Ground-state bootstrap of a soft mode with two components

On the whole of ℝ², with ħ = 1, H = ½(p_x² + p_y²) + V and
  V = (x² + y²) + 0.1(x² + y²)² − 0.25x²y² − x − 0.25xy.
Bound the ground energy E₀ on both sides.

Bounds, including derived ones, are rounded outwards (lower ones down, upper ones up). Widths, growth factors and percentages come from the printed numbers, and keep two significant digits.

Expanded, V = 0.1x⁴ − 0.05x²y² + 0.1y⁴ + x² − 0.25xy + y² − x. The partial derivatives of V are
  V_x = 0.4x³ − 0.1xy² + 2x − 0.25y − 1
  V_y = −0.1x²y + 0.4y³ − 0.25x + 2y
Stationarity, ⟨[H, O]⟩ = 0, gives
  O = xp_x: ⟨p_x²⟩ = 0.4⟨x⁴⟩ − 0.1⟨x²y²⟩ + 2⟨x²⟩ − 0.25⟨xy⟩ − ⟨x⟩
  O = yp_y: ⟨p_y²⟩ = −0.1⟨x²y²⟩ + 0.4⟨y⁴⟩ − 0.25⟨xy⟩ + 2⟨y²⟩
  O = p_x: 0.4⟨x³⟩ − 0.1⟨xy²⟩ + 2⟨x⟩ − 0.25⟨y⟩ − 1 = 0
  O = p_y: −0.1⟨x²y⟩ + 0.4⟨y³⟩ − 0.25⟨x⟩ + 2⟨y⟩ = 0
So E₀ = ⟨ε⟩, with ε = 0.3x⁴ − 0.15x²y² + 0.3y⁴ + 2x² − 0.5xy + 2y² − 1.5x.

Every state has ⟨O†O⟩ ≥ 0, and the ground state also has ⟨O†[H, O]⟩ ≥ 0, as O cannot lower its energy. For O = ∂_x + W, with a polynomial W, these are ⟨P⟩ ≥ 0 and ⟨N⟩ ≥ 0, where
  P = xV_x + W² − W_x, N = ½V_xx − 2WV_x + 0.5|∇W|², and likewise in the other variables.

From below:
  O = ∂_x − 0.63 + 1.4x − 0.08y + 0.11x² − 0.03y²: P₁ = 0.4121x⁴ − 0.1066x²y² + 0.0009y⁴ + 0.308x³ − 0.0176x²y − 0.084xy² + 0.0048y³ + 3.8214x² − 0.474xy + 0.0442y² − 2.984x + 0.1008y − 1.0031
  O = ∂_y − 0.03 − 0.09x + 1.4y + 0.01y²: P₂ = −0.1x²y² + 0.4001y⁴ − 0.0018xy² + 0.028y³ + 0.0081x² − 0.502xy + 3.9594y² + 0.0054x − 0.104y − 1.3991
  ε − 0.51P₁ − 0.51P₂ = 0.089829x⁴ − 0.044634x²y² + 0.09549y⁴ − 0.15708x³ + 0.008976x²y + 0.043758xy² − 0.016728y³ + 0.046955x² − 0.00224xy − 0.041836y² + 0.019086x + 0.001632y + 1.225122
This equals 1.214 + vᵀGv, where the positive pivots of G's Gaussian elimination show that it is a sum of squares:
  v = (y², x², y, x, 1), G = [0.09549, −0.022317, −0.008364, 0.021879, −0.0231; −0.022317, 0.089829, 0.004488, −0.07854, −0.0125; −0.008364, 0.004488, 0.004364, −0.00112, 0.000816; 0.021879, −0.07854, −0.00112, 0.071955, 0.009543; −0.0231, −0.0125, 0.000816, 0.009543, 0.011122], pivots ≈ 0.095, 0.085, 0.0036, 7.0×10⁻⁴, 0.0016
Hence E₀ ≥ 1.214.

From above:
  O = ∂_x + 1.6x: N₃ = −1.28x⁴ + 0.32x²y² − 5.8x² + 0.8xy − 0.05y² + 3.2x + 2.28
  O = ∂_y + 1.5y: N₄ = 0.3x²y² − 1.2y⁴ − 0.05x² + 0.75xy − 5.4y² + 2.125
  −ε − 0.33N₃ − 0.36N₄ − 0.22V_x − 0.01V_y = 0.1224x⁴ − 0.0636x²y² + 0.132y⁴ − 0.088x³ + 0.001x²y + 0.022xy² − 0.004y³ − 0.068x² − 0.034xy − 0.0395y² + 0.0065x + 0.035y − 1.2974
This equals −1.345 + vᵀGv:
  v = (y², xy, x², y, x, 1), G = [0.132, 0, −0.043, −0.002, 0.029, −0.03; 0, 0.0224, 0, −0.018, 0.012, −0.01; −0.043, 0, 0.1224, −0.0115, −0.044, −0.048; −0.002, −0.018, −0.0115, 0.0205, −0.007, 0.0175; 0.029, 0.012, −0.044, −0.007, 0.028, 0.00325; −0.03, −0.01, −0.048, 0.0175, 0.00325, 0.0476], pivots ≈ 0.13, 0.022, 0.11, 0.0046, 0.0041, 0.0022
Hence E₀ ≤ 1.345.

Give weight 1 to x and y and weight 2 to each momentum. Both conditions, for all O up to a total weight, and stationarity, for products of two such O, form a semidefinite program in the moments. Its least and greatest ⟨H⟩ bound E₀, and its duals are checked exactly. The width between the bounds is relative to the zero-point energy, E₀ − min V ≈ 1.51.

constraints | free moments | lower | upper | width | seconds
⟨V⟩ with position moments only | 14 | −0.2480 | none | — | 0.02
weight 2, without ⟨O†[H, O]⟩ ≥ 0 | 11 | 1.219 | none | — | 0.02
weight 2 (8 operators) | 17 | 1.219 | 1.316 | 0.064 | 0.04
weight 3 (16 operators) | 35 | 1.261406 | 1.26250 | 7.2×10⁻⁴ | 0.1
weight 4 (30 operators) | 52 | 1.26150078 | 1.2615030 | 1.5×10⁻⁶ | 0.5
weight 5 (50 operators) | 85 | 1.26150088 | 1.26150089 | 6.6×10⁻⁹ | 3

Trial states give E₀ ≤ 1.2637 (Hartree product) and E₀ ≤ 1.26150089 (44 oscillator states a variable). The bootstrap's upper bound passes the first at weight 3.

With constraints left out at weight 3, each bound's distance from the opposite end of the best interval, [1.26150088, 1.26150089], grows by the factor in brackets:

restriction | lower | upper
momenta appear in no product | 1.26082 (×7.2) | 1.315 (×54)
no O above weight 2 mixes variables | 1.26057 (×9.8) | 1.2630 (×1.5)
⟨O†[H, O]⟩ ≥ 0 only to weight 2, stationarity kept | 1.219 (×450) | 1.316 (×55)
⟨O†O⟩ only to weight 2 | 1.219 (×450) | 1.313 (×52)
no O of weight 3 acts on y | 1.238 (×250) | 1.290 (×29)

The same constraints bound other means. The further columns are uncertified.

mean of | certified at weight 3 | a loose optimum at weight 2, without ⟨O†[H, O]⟩ ≥ 0 | Hartree product state
x | [0.42044, 0.42082] | 0.42 | 0.42
y | [0.04541, 0.04587] | 0.045 | 0.045
x² | [0.49235, 0.49311] | 0.50 | 0.49
y² | [0.32993, 0.33079] | 0.35 | 0.33
xy | [0.03602, 0.03643] | 0.038 | 0.019
x⁴ | [0.6396, 0.6454] | 0.48 | 0.64
p_x² | [0.79565, 0.79666] | 0.76 | 0.80

The covariance of x and y is in [0.01671, 0.01734], so they are correlated. A Gaussian with variances 0.31 and 0.33, centred at (0.42, 0.04), gives E₀ ≤ 1.26549, above the best upper bound by 0.26% of the zero-point energy. The harmonic approximation min V + ½Σω, with min V ≈ −0.2480 and ω ≈ 1.354, 1.558, gives 1.208, which is provably too low.